Five neutrons in the 0g9/2 shell with a repulsion in J = 8 pairs alone: bounds on the lowest I = 13/2 level

Five neutrons occupy one j = 9/2 orbit, a finite basis of 10 states. In MeV,
H = n₈,
where n_J counts the pairs of angular momentum J = 0, 2, …, 8. The lowest level thus has as few J = 8 pairs as its quantum numbers permit. Bound E, the lowest of the two levels with total spin I = 13/2.

Bounds are rounded outwards (lower ones down, upper ones up), and the certificate's collected terms down. Gaps and percentages come from the printed numbers.

⟨H⟩ depends only on the mean n_J ≥ 0, so minimizing it under any conditions that every state obeys bounds E from below. There are 5·4/2 = 10 pairs, so E ≥ 10·0 = 0. Written as a sum over pairs, I² fixes X = 6 n₂ + 20 n₄ + 42 n₆ + 72 n₈ at I(I + 1) + 5·3·j(j + 1) = 195/4 + 1485/4 = 420. These sum rules still give 0.00, at n₆ = 10.

The square of the rank-k multipole operator (k = 2, …, 9) can't be negative. Recoupled into pairs, it is G_k = 5 + 2 Σ R_k(J) n_J ≥ 0, with R_k(J) = −10{9/2 9/2 J; 9/2 9/2 k} (a 6j symbol). With v particles unpaired (the seniority), the quasi-spin Casimir gives n₀ = (5 − v)(7 − v)/20. The levels divide into 1 with v = 3 and 1 with v = 5, so n₀ ≤ 2/5.

Of these 9 inequalities the minimum violates three. Each step imposes the violated one that raises the bound most. Bounds come from the unrounded minima.
1. G₂ = 5 + (66 n₀ + 43 n₂ + n₄ − 32 n₆ − 12 n₈)/33 is −4.70 there. Imposing G₂ ≥ 0 gives E ≥ 1.72, at n₀ ≈ 1.23, n₆ = 148/21 and n₈ = 31/18. In its place, G₆ (which was −3.5) would give 1.21 and G₇ (which was −0.76) would give 0.41.
2. Imposing n₀ ≤ 2/5 gives E ≥ 1.82, at n₀ = 2/5, n₂ ≈ 1.06, n₆ ≈ 6.72 and n₈ ≈ 1.83. In its place, G₇ (which was −1.6) would give 1.78.
3. G₆ = 5 + (858 n₀ − 416 n₂ + 328 n₄ − 365 n₆ − 75 n₈)/429 is −1.3 there. Imposing G₆ ≥ 0 gives E ≥ 1.93, at n₀ = 2/5, n₂ = 63/88, n₄ ≈ 0.708, n₆ = 549/88 and n₈ ≈ 1.94.
Now all 9 hold. For a certificate, subtract the conditions with rounded multipliers, collect terms, and give all 10 pairs the lowest coefficient:
H ≥ H − 0.3798 G₂ − 0.3824 (2/5 − n₀) − 0.0875 G₆ − 0.02369 (X − 420)
≥ 7.4603 − 0.5522 n₀ − 0.5522 n₂ − 0.5523 n₄ − 0.5523 n₆ − 0.5523 n₈
≥ 7.4603 − 10·0.5523 ≥ 1.93.
Leaving out one group at a time, the linear program falls to 0.41 without the even-rank G_k and to 1.80 without seniority, and can spare the odd-rank G_k.

Trial states in this sector bound E from above. The one of seniority 3, with n_J ≈ 0.40, 1.52, 2.24, 1.83, 4.02, gives E ≤ 4.02. One of greatest G₂, with n_J ≈ 0.40, 1.52, 2.24, 1.83, 4.02, gives E ≤ 4.02. The best I = 13/2 vector in 9 determinants (4 ms), with n_J ≈ 0, 0.73, 2.75, 3.64, 2.89, gives E ≤ 2.89. The best vector's excess of 0.96 MeV over 1.93 comes from the certificate's terms (multiplier times value in the unrounded state), led by 0.3798·1.45 for G₂ (57%), 0.0875·2.80 for G₆ (26%) and 0.3824·0.400 for (2/5 − n₀) (16%). The other 1% is rounding.

For O of the form a†a†a† (T1) or a†a†a (T2), the three-body terms of O†O + OO† ≥ 0 cancel, which leaves 22 matrix conditions on the n_J, of size ≤ 5. Step 3 violates nine, above all T2 at rank 5/2. That one implies 233 n₀ + 40 n₂ + 226 n₄ − 75 n₆ − 13 n₈ ≥ 0, where step 3 has −211, and this cut alone gives 2.06. With all 22, a minimum (uncertified) has n_J ≈ 0.23, 0.91, 1.46, 4.90, 2.49.
conditions | E ≥ | gap | time
sum rules | 0.00 | 325% | <1 ms
linear program | 1.93 | 108% | <1 ms
+ T1 | 2.44 | 51% | 10 ms
+ T2 | 2.49 | 45% | 30 ms
Gaps to the upper bound are shares of the 0.89 MeV of binding below 3.78, the mean energy of all states. So 2.49 ≤ E ≤ 2.89 MeV, with the lower bound from the T2 row, whose own certificate isn't printed.

Nearby spins have these numbers of levels, two lower bounds and upper bound.
I | levels | linear program | + T1, T2 | E ≤
5/2 | 2 | 0.99 | 1.61 | 3.25
7/2 | 2 | 1.15 | 1.76 | 2.25
9/2 | 3 | 1.27 | 1.95 | 2.09
11/2 | 2 | 1.62 | 2.19 | 2.92
13/2 | 2 | 1.93 | 2.49 | 2.89
15/2 | 2 | 2.29 | 2.84 | 3.68
17/2 | 2 | 2.69 | 3.25 | 3.65
19/2 | 1 | 3.29 | 3.92 | 4.07
A further trial vector, of unrestricted spin, puts the ground state at or below 1.65. Run on all 12 possible spins, listed or not, the linear program leaves I ≤ 11/2 for it, the least bound among the rest being 1.93 at I = 13/2. Adding T1 and T2 leaves I = 3/2 or 5/2, the least bound among the rest being 1.76 at I = 7/2.